Rotating before bounding: six Pauli strings on two qubits

Each site has a spin ½ with Pauli matrices X, Y, Z, and a string is a product of these. Enclose the lowest eigenvalue E₀ of
  (a) H = Y₁ + Z₂ − X₁X₂ + Z₁X₂ − Z₁Z₂ + X₁Y₂
  (b) H = −3Y₁ + 2Z₂ + X₁X₂ − 2Z₁X₂ + 2Z₁Z₂ + 4X₁Y₂
  (c) H = −Y₁ + Z₂ − 4X₁X₂ − 4Z₁X₂ − 3Z₁Z₂ + 2X₁Y₂

Bounds, including intermediate ones, are rounded outwards (lower ones down, upper ones up). Percentages come from the rounded numbers as printed.

(a) A sum Σ aP of mutually anticommuting strings squares to Σ a², so it is at least −√(Σ a²). Splitting the terms into such groups,
  Y₁ + Z₁X₂ − Z₁Z₂ ≥ −√(1 + 1 + 1) = −√3
  −X₁X₂ + Z₂ + X₁Y₂ ≥ −√(1 + 1 + 1) = −√3
and E₀ ≥ −2√3 ≥ −3.4642.

A unitary U = exp(iθG/2) keeps the spectrum but changes this bound, so G and θ can be chosen to improve it. A string P that anticommutes with G becomes U†PU = cP + i·sPG, where c = cos θ and s = sin θ. G = X₁X₂ with c = 0.6, s = −0.8 sends
  Y₁ → 0.6Y₁ − 0.8Z₁X₂, Z₂ → 0.6Z₂ + 0.8X₁Y₂, Z₁X₂ → 0.6Z₁X₂ + 0.8Y₁, X₁Y₂ → 0.6X₁Y₂ − 0.8Z₂
and gives H′ = 1.4Y₁ − 0.2Z₁X₂ − 0.2Z₂ + 1.4X₁Y₂ − X₁X₂ − Z₁Z₂.
G = X₁Z₂ with c = 0.96, s = 0.28 sends
  1.4Y₁ → 1.344Y₁ + 0.392Z₁Z₂, 1.4X₁Y₂ → 1.344X₁Y₂ − 0.392X₂, −X₁X₂ → −0.96X₁X₂ − 0.28Y₂, −Z₁Z₂ → −0.96Z₁Z₂ + 0.28Y₁
and gives H″ = 1.624Y₁ − 0.568Z₁Z₂ − 0.2Z₁X₂ − 0.2Z₂ + 1.344X₁Y₂ − 0.392X₂ − 0.96X₁X₂ − 0.28Y₂.
G = Z₁Y₂ with c = 0.6, s = −0.8 sends
  1.624Y₁ → 0.9744Y₁ + 1.2992X₁Y₂, −0.568Z₁Z₂ → −0.3408Z₁Z₂ + 0.4544X₂, −0.2Z₁X₂ → −0.12Z₁X₂ − 0.16Z₂, −0.2Z₂ → −0.12Z₂ + 0.16Z₁X₂, 1.344X₁Y₂ → 0.8064X₁Y₂ − 1.0752Y₁, −0.392X₂ → −0.2352X₂ − 0.3136Z₁Z₂
and gives H‴ = −0.1008Y₁ + 2.1056X₁Y₂ − 0.6544Z₁Z₂ + 0.2192X₂ + 0.04Z₁X₂ − 0.28Z₂ − 0.96X₁X₂ − 0.28Y₂.

Grouping again,
  −0.1008Y₁ + 0.04Z₁X₂ ≥ −0.109
  0.2192X₂ − 0.6544Z₁Z₂ − 0.28Y₂ ≥ −0.745
  −0.96X₁X₂ − 0.28Z₂ + 2.1056X₁Y₂ ≥ −2.331
so E₀ ≥ −3.185.

For an upper bound, use the original H and take the state (unnormalized, with Z = 1 on ↑):
  (2 + 2i)|↑↑⟩ + i|↑↓⟩ + |↓↑⟩ + 6|↓↓⟩ on sites 1 and 2, with ⟨Y₁⟩ = −8/23, ⟨Z₂⟩ = −14/23, ⟨X₁X₂⟩ = 12/23, ⟨X₁Y₂⟩ = −11/23, ⟨Z₁X₂⟩ = −4/23, ⟨Z₁Z₂⟩ = 21/23
This gives ⟨H⟩ = −8/23 − 14/23 − 12/23 − 4/23 − 21/23 − 11/23 = −70/23 ≤ −3.0434.

Hence −3.185 ≤ E₀ ≤ −3.0434, a gap of 4.7% of the trial energy's depth below the spectrum's mean (at 0). Numerically (uncertified) E₀ ≈ −3.0764, so the lower bound has 77% of the slack.

(b) Grouping the terms,
  −3Y₁ − 2Z₁X₂ + 2Z₁Z₂ ≥ −√(9 + 4 + 4) = −√17
  X₁X₂ + 2Z₂ + 4X₁Y₂ ≥ −√(1 + 4 + 16) = −√21
and E₀ ≥ −√17 − √21 ≥ −8.7057.

G = Z₁Y₂ with c = 0.6, s = −0.8 sends
  −3Y₁ → −1.8Y₁ − 2.4X₁Y₂, 2Z₂ → 1.2Z₂ − 1.6Z₁X₂, −2Z₁X₂ → −1.2Z₁X₂ − 1.6Z₂, 2Z₁Z₂ → 1.2Z₁Z₂ − 1.6X₂, 4X₁Y₂ → 2.4X₁Y₂ − 3.2Y₁
and gives H′ = −5Y₁ − 0.4Z₂ − 2.8Z₁X₂ + X₁X₂ + 1.2Z₁Z₂ − 1.6X₂.
G = Y₁ with c = 0.96, s = 0.28 sends
  −2.8Z₁X₂ → −2.688Z₁X₂ − 0.784X₁X₂, X₁X₂ → 0.96X₁X₂ − 0.28Z₁X₂, 1.2Z₁Z₂ → 1.152Z₁Z₂ + 0.336X₁Z₂
and gives H″ = −5Y₁ − 0.4Z₂ − 2.968Z₁X₂ + 0.176X₁X₂ + 1.152Z₁Z₂ + 0.336X₁Z₂ − 1.6X₂.

Grouping again,
  −5Y₁ − 2.968Z₁X₂ + 1.152Z₁Z₂ ≥ −5.928
  −1.6X₂ − 0.4Z₂ ≥ −1.65
  0.176X₁X₂ + 0.336X₁Z₂ ≥ −0.38
so E₀ ≥ −7.958.

For an upper bound, use the original H and take the state:
  2|↑↑⟩ + 6|↑↓⟩ + (−1 + 4i)|↓↑⟩ on sites 1 and 2, with ⟨Y₁⟩ = 16/57, ⟨Z₂⟩ = −5/19, ⟨X₁X₂⟩ = −4/19, ⟨X₁Y₂⟩ = −16/19, ⟨Z₁X₂⟩ = 8/19, ⟨Z₁Z₂⟩ = −49/57
This gives ⟨H⟩ = −3·(16/57) + 2·(−5/19) − 4/19 − 2·(8/19) + 2·(−49/57) + 4·(−16/19) = −428/57 ≤ −7.5087.

Hence −7.958 ≤ E₀ ≤ −7.5087, a gap of 6.0% of the trial energy's depth below the spectrum's mean (at 0). Numerically E₀ ≈ −7.5340, so the lower bound has 94% of the slack.

(c) Grouping the terms,
  −Y₁ − 4Z₁X₂ − 3Z₁Z₂ ≥ −√(1 + 16 + 9) = −√26
  −4X₁X₂ + 2X₁Y₂ ≥ −√(16 + 4) = −2√5
  Z₂ ≥ −1
and E₀ ≥ −1 − 2√5 − √26 ≥ −10.5712.

G = Y₁ with c = 0.6, s = 0.8 sends
  −4X₁X₂ → −2.4X₁X₂ + 3.2Z₁X₂, −4Z₁X₂ → −2.4Z₁X₂ − 3.2X₁X₂, −3Z₁Z₂ → −1.8Z₁Z₂ − 2.4X₁Z₂, 2X₁Y₂ → 1.2X₁Y₂ − 1.6Z₁Y₂
and gives H′ = −Y₁ + Z₂ − 5.6X₁X₂ + 0.8Z₁X₂ − 1.8Z₁Z₂ − 2.4X₁Z₂ + 1.2X₁Y₂ − 1.6Z₁Y₂.
G = X₁Y₂ with c = 0.96, s = −0.28 sends
  −Y₁ → −0.96Y₁ + 0.28Z₁Y₂, Z₂ → 0.96Z₂ − 0.28X₁X₂, −5.6X₁X₂ → −5.376X₁X₂ − 1.568Z₂, −2.4X₁Z₂ → −2.304X₁Z₂ + 0.672X₂, −1.6Z₁Y₂ → −1.536Z₁Y₂ − 0.448Y₁
and gives H″ = −1.408Y₁ − 1.256Z₁Y₂ − 0.608Z₂ − 5.656X₁X₂ + 0.8Z₁X₂ − 1.8Z₁Z₂ − 2.304X₁Z₂ + 0.672X₂ + 1.2X₁Y₂.

Grouping again,
  −1.408Y₁ − 5.656X₁X₂ − 2.304X₁Z₂ + 1.2X₁Y₂ ≥ −6.382
  0.672X₂ − 0.608Z₂ ≥ −0.907
  0.8Z₁X₂ − 1.8Z₁Z₂ − 1.256Z₁Y₂ ≥ −2.337
so E₀ ≥ −9.626.

For an upper bound, use the original H and take the state:
  (4 + 3i)|↑↑⟩ + (1 + i)|↑↓⟩ + (−2 + i)|↓↑⟩ + 6|↓↓⟩ on sites 1 and 2, with ⟨Y₁⟩ = 2/17, ⟨Z₂⟩ = −2/17, ⟨X₁X₂⟩ = 23/34, ⟨X₁Y₂⟩ = −21/34, ⟨Z₁X₂⟩ = 19/34, ⟨Z₁Z₂⟩ = 27/34
This gives ⟨H⟩ = −2/17 − 2/17 − 4·(23/34) − 4·(19/34) − 3·(27/34) + 2·(−21/34) = −299/34 ≤ −8.7941.

Hence −9.626 ≤ E₀ ≤ −8.7941, a gap of 9.5% of the trial energy's depth below the spectrum's mean (at 0). Numerically E₀ ≈ −8.8235, so the lower bound has 96% of the slack.